A massless particle in a regularized Yukawa well in two dimensions: local-energy bounds for a nonlocal operator

In the continuum in two dimensions (ħ = c = 1), H = |p| + V(r), where |p| = √(−∇²) and V = −5(e^(−r) − e^(−3r))/r. Bound the lowest level E for m = 0 and |m| = 1. Gaps are relative to the binding energy.

Bounds are rounded outwards (lower ones down, upper ones up). Gaps come from the printed numbers.

Dividing out r^|m| turns each sector into the radial problem in D = 2 + 2|m| dimensions. The kernel of |p| is negative off the diagonal, so Barta's inequality survives: E ≥ inf L, with L = V + (|p|ψ)/ψ, for any positive ψ. Take ψ = z^h Q(z), with z = a²/(a² + r²), h = (D + 1)/2 and a polynomial Q. Since z^h is the Poisson kernel, |p| acts on it by a derivative in a, and further derivatives give |p|z^(h+j) = z^h Tⱼ(z)/a, with T₀ = 2hz − 1 and Tⱼ₊₁ = Tⱼ + [Tⱼ/2 − (1 − z)(hTⱼ + zTⱼ′)]/(h + j). For each number of terms, a is chosen anew and linear programs choose Q, which is rounded to integers, and interval arithmetic proves each infimum. The tables show L at a few radii, the Ritz upper bound from the same functions, and the gap between the two bounds.

For m = 0, D = 2, and the recursion starts with T₀ = −1 + 3z, T₁ = −1/3 − 2z + 5z², T₂ = −1/5 − 3z/5 − 3z² + 7z³ and T₃ = −1/7 − 12z/35 − 6z²/7 − 4z³ + 9z⁴.
- a = 0.3 and Q = 1 give L = V + (−10 + 30z)/3 ≥ −4.6, tightest at r ≈ 0.55. This ψ has ⟨|p|⟩ = 10/3 and ⟨V⟩ ≈ −6.6311.
- a = 0.3 and Q = 4 − z give L = V + (−110 + 420z − 150z²)/(9Q) ≥ −4.14, tightest at r ≈ 0 and 0.57.
- a = 0.3 and Q = 17 − 17z + 9z² give L = V + (−394 + 2388z − 3360z² + 1890z³)/(9Q) ≥ −3.57, tightest at r ≈ 0.24.
- a = 0.3 and Q = 33 − 26z + 4z² + 7z³ give L = V + (−784 + 4386z − 4440z² + 1890z⁴)/(9Q) ≥ −3.53, tightest at r ≈ 0.20 and 0.55.
- a = 0.25 and Q = 334 − 640z + 661z² − 183z³ − 221z⁴ + 147z⁵ give L ≥ −3.447, tightest at r ≈ 0.12, 0.24 and 0.52.
terms | L(0.05) | L(0.15) | L(0.3) | L(0.6) | L(1.5) | lower | upper | gap | lower bound's time
1 | −2.66 | −2.77 | −3.90 | −4.53 | −3.66 | −4.6 | −3.297 | 38% | 7 ms
2 | −3.30 | −2.92 | −3.59 | −4.13 | −3.35 | −4.14 | −3.392 | 22% | 0.1 s
3 | −3.00 | −3.39 | −3.54 | −3.48 | −2.79 | −3.57 | −3.403 | 4.9% | 0.2 s
4 | −3.02 | −3.45 | −3.45 | −3.52 | −2.87 | −3.53 | −3.403 | 3.7% | 0.2 s
6 | −3.207 | −3.431 | −3.435 | −3.432 | −2.796 | −3.447 | −3.4041 | 1.3% | 0.5 s
With up to eight terms Ritz reaches −3.4045, which leaves a gap of 1.3% of the binding energy, itself about 3.40.

For |m| = 1, D = 4, and the recursion starts with T₀ = −1 + 5z, T₁ = −1/5 − 2z + 7z², T₂ = −3/35 − 3z/7 − 3z² + 9z³ and T₃ = −1/21 − 4z/21 − 2z²/3 − 4z³ + 11z⁴.
- a = 0.5 and Q = 1 give L = V + (−2 + 10z) ≥ −2, tightest at r = 0 and ∞. This ψ has ⟨|p|⟩ = 4 and ⟨V⟩ ≈ −4.6334.
- a = 0.6 and Q = 15 − 29z + 24z² give L = V + (−394 + 4295z − 9625z² + 7560z³)/(21Q) ≥ −1.26, tightest at r ≈ 0, 0.48 and ∞.
- a = 0.6 and Q = 16 − 85z + 235z² − 323z³ + 213z⁴ − 51z⁵ give L ≥ −0.97, tightest at r ≈ 0.35, 0.72 and ∞.
- With two or four terms the search removed under 15% of the error, so no bound is listed.
terms | L(0.1) | L(0.3) | L(0.6) | L(1.2) | L(3) | lower | upper | gap | lower bound's time
1 | −0.59 | −0.22 | −1.10 | −1.66 | −1.81 | −2 | −0.633 | 185% | 10 ms
3 | −0.001 | −0.565 | −1.055 | −0.483 | −0.913 | −1.26 | −0.7383 | 71% | 0.2 s
6 | 0.151 | −0.900 | −0.886 | −0.320 | −0.504 | −0.97 | −0.7390 | 31% | 0.5 s
With up to eight terms Ritz reaches −0.7391, which leaves a gap of 31% of the binding energy, itself about 0.740.

The step from m = 0 to |m| = 1 is between 2.43 and 2.71.